9 repelling beads joined by 12 springs

Classical beads a to i move in three dimensions. Each of the springs ab, bc, bi, cd, cf, ci, de, df, fg, fi, gh, gi has the energy r²/2, and each of the 36 pairs of beads adds 1/r², r being their distance. Springs can cross. Enclose the lowest energy E₀.

Bounds are rounded outwards (lower ones down, upper ones up), the best c down, and energies in other dimensions up. Gaps come from the printed bounds.

For any w > 0, 1/r² ≥ m(w) − wr²/2 with m = √(2w), and equality at w = 2/r⁴. Giving each pair a weight w leaves Σ m(w) plus a quadratic form in the positions, with the matrix Ω = L − L(w), where L is the springs' graph Laplacian and L(w) that of the weights. So Ω ⪰ 0 proves E₀ ≥ Σ m(w).

Equal weights. The degrees are 1, 3, 4, 3, 1, 4, 3, 1, 4, and det(λ − L) = λ(λ − 3)²(λ² − 6λ + 3)²(λ² − 6λ + 6). Its lowest nonzero root, 0.5505, must cover the eigenvalue 9w of L(w), so w = 0.06116 (rounded down) and E₀ ≥ 12.59.

Paths. There are 12, 12, 9, 3 pairs at graph distances D = 1, 2, 3, 4. Try w = c/D⁴. By Cauchy–Schwarz a pair's r² is at most D times the sum of r² along a shortest path, so it loads each spring there by c/D³, shared equally among such paths. The loads, divided by c, are
bc bi cd df fg gi: 1 + (5/2)/8 + (5/2)/27 + 1/64 = 1.4207
ab de gh: 1 + 2/8 + 3/27 + 2/64 = 1.3924
cf ci fi: 1 + 1/8 + 1/27 = 1.162
Loads up to 1 keep Ω ⪰ 0, so c ≈ 0.7039. The unrounded c gives m ≈ 1.1865, 0.2966, 0.1318, 0.0742 and E₀ ≥ 19.20. Testing Ω directly allows c = 0.7343, for 19.61.

Free weights. E is convex in the Gram matrix of the beads, so its minimum in 8 dimensions is easy to find, and its unrounded distances give the best w, here rounded down.
pairs | D | r | w | m
ab de gh | 1 | 1.297 | 0.707 | 1.18912
bc bi cd df fg gi | 1 | 1.321 | 0.657 | 1.14630
cf ci fi | 1 | 1.219 | 0.905 | 1.34536
ac ai ce ef fh hi | 2 | 2.543 | 0.0478 | 0.30919
bd bg dg | 2 | 2.639 | 0.0412 | 0.28705
bf cg di | 2 | 2.228 | 0.0812 | 0.40299
ad ag be bh dh eg | 3 | 3.818 | 0.00941 | 0.13719
af ch ei | 3 | 3.524 | 0.0129 | 0.16062
ae ah eh | 4 | 4.885 | 0.00351 | 0.08379
Ω has the diagonal 0.159, 0.797, 0.686, 0.797, 0.159, 0.686, 0.797, 0.159, 0.686, and exact elimination finds only the positive pivots 0.159, 0.255, 0.418, 0.585, 0.04, 0.05, 0.06, 0.001. So E₀ ≥ 19.9628. Weights of 14 digits (<0.01 s) give 19.969567, and with the best of 150 descents in 3D,
19.969567 ≤ E₀ ≤ 19.969568.

Relative to the upper bound, the gap is 37% with equal weights, 3.9% with paths, 1.8% with the best c and under 0.0001% with free weights. The relaxed optimum spans 2 dimensions (numerically), with Σx² = 16.2, 16.2 along its principal axes. In a ground state the form ½ Σ Ω_ij x_i·x_j of the 14-digit weights can't exceed their gap, 1×10⁻⁶. Past its lowest 3, the eigenvalues of that Ω exceed 0.15, so the squared distances from a plane sum to at most 2×10⁻⁵. In 1D the best found is 30.840.